The lowest π level of LiHe⁴⁺ at R = 1.1, by local energies

In atomic units and in the 3D continuum, one electron has h = −∇²/2 − 3/r₁ − 2/r₂, with the two centres fixed 1.1 apart. Bound its lowest energy E with angular momentum 1 about the axis.

Final and intermediate bounds are rounded outwards (lower ones down, upper ones up), with their coefficients and those of P rounded in the safe direction. Gaps come from the printed bounds.

1. The united atom. Giving the centres 3/5 and 2/5 of the kinetic energy makes h an average of two atoms of charge 5, whose lowest level here has n = 2: E ≥ −5²/8 = −3.125.

2. Separation. Put ξ = (r₁ + r₂)/1.1, η = (r₂ − r₁)/1.1, x = (1 − η)/2 and ψ = ρe^(iφ)·(ξ + c)^σ·e^(βη − pξ)P(x), with σ = 5.5/(2p) − 2. Then hψ/ψ + 2p²/1.1² = (GP/P − f)/(2r₁r₂), where y = 1/(ξ + c),
f = σ[2pc + σ + 3 − 2(p(c² − 1) + c(σ + 1))y + (σ − 1)(c² − 1)y²] and GP = x(1 − x)(4(p² − β²)P + 4βP′ − P″) + (1 − 2x)((4β − 1.1)P − 2P′).
By Barta's inequality, P > 0 and GP ≥ P·max f prove that h, at angular momentum 1, is at least −2p²/R², with R the distance between the centres. P comes from the power series, and a polynomial is nonnegative on [0, 1] if its coefficients' running sums are. Here ρ and φ are cylindrical coordinates.
At p = 1.27, σ = 5.5/2.54 − 2 ≈ 0.16535, and c = 0.7 gives f ≤ 0.818 − 0.055y + 0.071y² ≤ 0.818 for 0 < y ≤ 1/1.7.
With β = 0.4, P = 1 − 0.2x + 0.6x² has GP − 0.818P = 0.082 + 0.1552x + 1.27528x² + 2.12928x³ − 3.48696x⁴, with running sums 0.082, 0.2372, 1.51248, 3.64176, 0.1548.
So E ≥ −2·1.27²/1.1² ≥ −2.66596.
At p = 1.235, σ = 5.5/2.47 − 2 ≈ 0.22672, and c = 0.666 gives f ≤ 1.1046 − 0.0588y + 0.0976y² ≤ 1.1046 for 0 < y ≤ 1/1.666.
With β = 0.4, P = 1 − 0.303x + 0.491x² − 0.012x³ + 0.1x⁴ has GP − 1.1046P = 0.0014 + 0.0012938x + 0.0005887x² + 0.0074098x³ + 0.7023073x⁴ − 0.1283792x⁵ − 0.54609x⁶, with running sums 0.0014, 0.0026938, 0.0032825, 0.0106923, 0.7129996, 0.5846204, 0.0385304.
So E ≥ −2·1.235²/1.1² ≥ −2.52104.
At p = 1.2322, σ = 5.5/2.4644 − 2 ≈ 0.23178, and c = 0.664 gives f ≤ 1.12835 − 0.05978y + 0.09956y² ≤ 1.12839 for 0 < y ≤ 1/1.664.
With β = 0.3, P = 1 − 0.515x + 0.561x² − 0.13x³ + 0.1x⁴ − 0.009x⁵ + 0.01x⁶ has GP − 1.12839P = 0.00161 − 0.00111179x + 0.0048731596x² + 0.01456637936x³ − 0.00670674576x⁴ − 0.0106929972x⁵ + 0.03476995776x⁶ + 0.03455207984x⁷ − 0.0571326736x⁸, with running sums 0.00161, 0.00049821, 0.0053713696, 0.01993774896, 0.0132310032, 0.002538006, 0.03730796376, 0.0718600436, 0.01472737.
So E ≥ −2·1.2322²/1.1² ≥ −2.50962.

3. A trial state. Take ρe^(iφ)·e^(−1.16ξ)Y with Y = 1 + 0.3η + 0.2η². The volume element is (ξ² − η²)dξ dη. So for charges Z₁ and Z₂ and a decay rate w in ξ, ⟨h⟩ = 2⟨w²(ξ² − 1) + (1 − η²)Y′²/Y² − R(Z₁ + Z₂)ξ − R(Z₁ − Z₂)η⟩/(R²⟨ξ² − η²⟩), with separate averages over ξ and η. The prefactor is harmonic, so it only changes the weights. The weight (ξ² − 1)e^(−2.32ξ) on ξ > 1 gives ⟨ξ⟩ = 9589/4814 and ⟨ξ²⟩ ≈ 4.434308. Also
Y² = 1 + 0.6η + 0.49η² + 0.12η³ + 0.04η⁴ and (1 − η²)Y′² = 0.09 + 0.24η + 0.07η² − 0.24η³ − 0.16η⁴.
The weight (1 − η²)Y² has mean 257/350 on |η| < 1, and gives ⟨η⟩ = 152/1285, ⟨η²⟩ = 2561/11565 and ⟨(1 − η²)Y′²/Y²⟩ = 316/3855. So
⟨h⟩ ≈ 2(1.16²·3.434308 + 0.08197147 − 5.5·1.991899 − 1.1·0.1182879)/(1.1²(4.434308 − 0.2214440)), and ⟨h⟩ ≤ −2.50409.

Result: −2.50962 ≤ E ≤ −2.50409. Relative to the trial state's total binding, 2.50409, the gaps are 24.8% (united atom), 6.5% (P of degree 2), 0.68% (P of degree 4) and 0.22% (P of degree 6). Numerical separation gives −2.50480 (uncertified), 0.00482 above the lower bound and 0.00071 below the upper. At p = 1.2322, the best functions of ξ and η would have max f ≈ 1.121062 and min GP/P ≈ 1.133393 (uncertified), where the proof has 1.12839 for both.
With the centres' own energy 6/1.1, the total lies between 2.94492 and 2.95046, at least 4.06992 above the separated limit −9/8.

Second case. One electron has h = −∇²/2 − 3/r₁ − 2/r₂, with the two centres fixed 2.1 apart.

1. The united atom. As in the last case.

2. Separation. Put ξ = (r₁ + r₂)/2.1, η = (r₂ − r₁)/2.1, x = (1 − η)/2 and ψ = ρe^(iφ)·(ξ + c)^σ·e^(βη − pξ)P(x), with σ = 10.5/(2p) − 2. Then hψ/ψ + 2p²/2.1² = (GP/P − f)/(2r₁r₂), where y = 1/(ξ + c),
f = σ[2pc + σ + 3 − 2(p(c² − 1) + c(σ + 1))y + (σ − 1)(c² − 1)y²] and GP = x(1 − x)(4(p² − β²)P + 4βP′ − P″) + (1 − 2x)((4β − 2.1)P − 2P′).
At p = 2.29, σ = 10.5/4.58 − 2 ≈ 0.29258, and c = 0.77 gives f ≤ 1.996 − 0.036y + 0.085y² ≤ 2.003 for 0 < y ≤ 1/1.77.
With β = 0.7, P = 1 − 0.7x + 2.3x² has GP − 2.003P = 0.097 − 0.0315x + 3.49522x² + 40.9492x³ − 43.73772x⁴, with running sums 0.097, 0.0655, 3.56072, 44.50992, 0.7722.
So E ≥ −2·2.29²/2.1² ≥ −2.37828.
At p = 2.16, σ = 10.5/4.32 − 2 ≈ 0.43056, and c = 0.74 gives f ≤ 2.854 − 0.070y + 0.111y² ≤ 2.854 for 0 < y ≤ 1/1.74.
With β = 0.8, P = 1 − 0.9x + 1.5x² − 0.4x³ + 0.8x⁴ has GP − 2.854P = 0.046 + 0.001x + 1.03444x² − 0.59264x³ + 5.36224x⁴ + 7.32288x⁵ − 12.88192x⁶, with running sums 0.046, 0.047, 1.08144, 0.4888, 5.85104, 13.17392, 0.292.
So E ≥ −2·2.16²/2.1² = −2592/1225 ≥ −2.11592.
At p = 2.135, σ = 10.5/4.27 − 2 ≈ 0.45902, and c = 0.73 gives f ≤ 3.0186 − 0.0622y + 0.1160y² ≤ 3.0215 for 0 < y ≤ 1/1.73.
With β = 0.8, P = 1 − 0.961x + 1.4x² − 0.44x³ + 0.683x⁴ + 0.097x⁵ has GP − 3.0215P = 0.0005 + 0.0002615x + 0.0047431x² + 0.0051769x³ − 0.0021205x⁴ + 12.6012812x⁵ − 10.9497194x⁶ − 1.5202713x⁷, with running sums 0.0005, 0.0007615, 0.0055046, 0.0106815, 0.008561, 12.6098422, 1.6601228, 0.1398515.
So E ≥ −2·2.135²/2.1² = −3721/1800 ≥ −2.06723.

3. A trial state. Take ρe^(iφ)·e^(−1.93ξ)Y with Y = 1 + 0.7η + 0.8η² + 0.3η³. The weight (ξ² − 1)e^(−3.86ξ) on ξ > 1 gives ⟨ξ⟩ = 73699/46899 and ⟨ξ²⟩ ≈ 2.628436. Also
Y² = 1 + 1.4η + 2.09η² + 1.72η³ + 1.06η⁴ + 0.48η⁵ + 0.09η⁶ and (1 − η²)Y′² = 0.49 + 2.24η + 3.33η² + 0.64η³ − 3.01η⁴ − 2.88η⁵ − 0.81η⁶.
The weight (1 − η²)Y² has mean 2648/2625 on |η| < 1, and gives ⟨η⟩ = 197/662, ⟨η²⟩ = 3121/10923 and ⟨(1 − η²)Y′²/Y²⟩ = 188/331. So
⟨h⟩ ≈ 2(1.93²·1.628436 + 0.5679758 − 10.5·1.571441 − 2.1·0.2975831)/(2.1²(2.628436 − 0.2857274)), and ⟨h⟩ ≤ −2.03096.

Result: −2.06723 ≤ E ≤ −2.03096. Relative to the trial state's total binding, 2.03096, the gaps are 53.9% (united atom), 17.1% (P of degree 2), 4.2% (P of degree 4) and 1.8% (P of degree 5). Numerical separation gives −2.03161 (uncertified). At p = 2.135, the best functions of ξ and η would have max f ≈ 3.01439 and min GP/P ≈ 3.19732 (uncertified), where the proof has 3.0215 for both.
With the centres' own energy 6/2.1, the total lies between 0.78991 and 0.82619, at least 1.91491 above the separated limit −9/8.

Third case. One electron has h = −∇²/2 − 3/r₁ − 2/r₂, with the two centres fixed 3.2 apart.

1. The united atom. As in the last case.

2. Separation. Put ξ = (r₁ + r₂)/3.2, η = (r₂ − r₁)/3.2, x = (1 − η)/2 and ψ = ρe^(iφ)·(ξ + c)^σ·e^(βη − pξ)P(x), with σ = 16/(2p) − 2. Then hψ/ψ + 2p²/3.2² = (GP/P − f)/(2r₁r₂), where y = 1/(ξ + c),
f = σ[2pc + σ + 3 − 2(p(c² − 1) + c(σ + 1))y + (σ − 1)(c² − 1)y²] and GP = x(1 − x)(4(p² − β²)P + 4βP′ − P″) + (1 − 2x)((4β − 3.2)P − 2P′).
At p = 3.4, σ = 16/6.8 − 2 ≈ 0.35294, and c = 0.8 gives f ≤ 3.11 + 0.10y + 0.09y² ≤ 3.20 for 0 < y ≤ 1/1.8.
With β = 1.5, P = 1 − 0.2x + 4.9x² + 5.3x³ + 14x⁴ has GP − 3.20P = 0.32x − 0.128x² + 12.364x³ + 612.216x⁴ − 90.412x⁵ − 521.36x⁶, with running sums 0, 0.32, 0.192, 12.556, 624.772, 534.36, 13.
So E ≥ −2·3.4²/3.2² = −289/128 ≥ −2.2579.
At p = 3.15, σ = 16/6.3 − 2 ≈ 0.53968, and c = 0.79 gives f ≤ 4.597 − 0.034y + 0.094y² ≤ 4.608 for 0 < y ≤ 1/1.79.
With β = 1.5, P = 1 − 0.91x + 2.94x² + 0.94x³ + 4.92x⁴ + 5.45x⁵ has GP − 4.608P = 0.012 − 0.00472x + 0.02258x² + 0.15298x³ − 0.11936x⁴ + 348.1606x⁵ − 177.7543x⁶ − 167.2605x⁷, with running sums 0.012, 0.00728, 0.02986, 0.18284, 0.06348, 348.22408, 170.46978, 3.20928.
So E ≥ −2·3.15²/3.2² = −3969/2048 ≥ −1.9380.

3. A trial state. Take ρe^(iφ)·e^(−2.7ξ)Y with Y = 1 + 1.3η + 1.6η² + 1.5η³ + 0.9η⁴. The weight (ξ² − 1)e^(−5.4ξ) on ξ > 1 gives ⟨ξ⟩ = 403/288 and ⟨ξ²⟩ = 3959/1944. Also
Y² = 1 + 2.6η + 4.89η² + 7.16η³ + 8.26η⁴ + 7.14η⁵ + 5.13η⁶ + 2.7η⁷ + 0.81η⁸ and (1 − η²)Y′² = 1.69 + 8.32η + 20.25η² + 29.84η³ + 21.35η⁴ − 5.76η⁵ − 30.33η⁶ − 32.4η⁷ − 12.96η⁸.
The weight (1 − η²)Y² has mean about 1.9698874 on |η| < 1, and gives ⟨η⟩ ≈ 0.5264370, ⟨η²⟩ ≈ 0.4010123 and ⟨(1 − η²)Y′²/Y²⟩ ≈ 1.940208. So
⟨h⟩ ≈ 2(2.7²·1.036523 + 1.940208 − 16·1.399306 − 3.2·0.5264370)/(3.2²(2.036523 − 0.4010123)), and ⟨h⟩ ≤ −1.7407.

Result: −1.9380 ≤ E ≤ −1.7407. Relative to the trial state's total binding, 1.7407, the gaps are 79.5% (united atom), 29.7% (P of degree 4) and 11.3% (P of degree 5). Numerical separation gives −1.7412 (uncertified). At p = 3.15, the best functions of ξ and η would have max f ≈ 4.6008 and min GP/P ≈ 6.1867 (uncertified), where the proof has 4.608 for both.
With the centres' own energy 6/3.2, the total lies between −0.063 and 0.1343, at least 1.062 above the separated limit −9/8.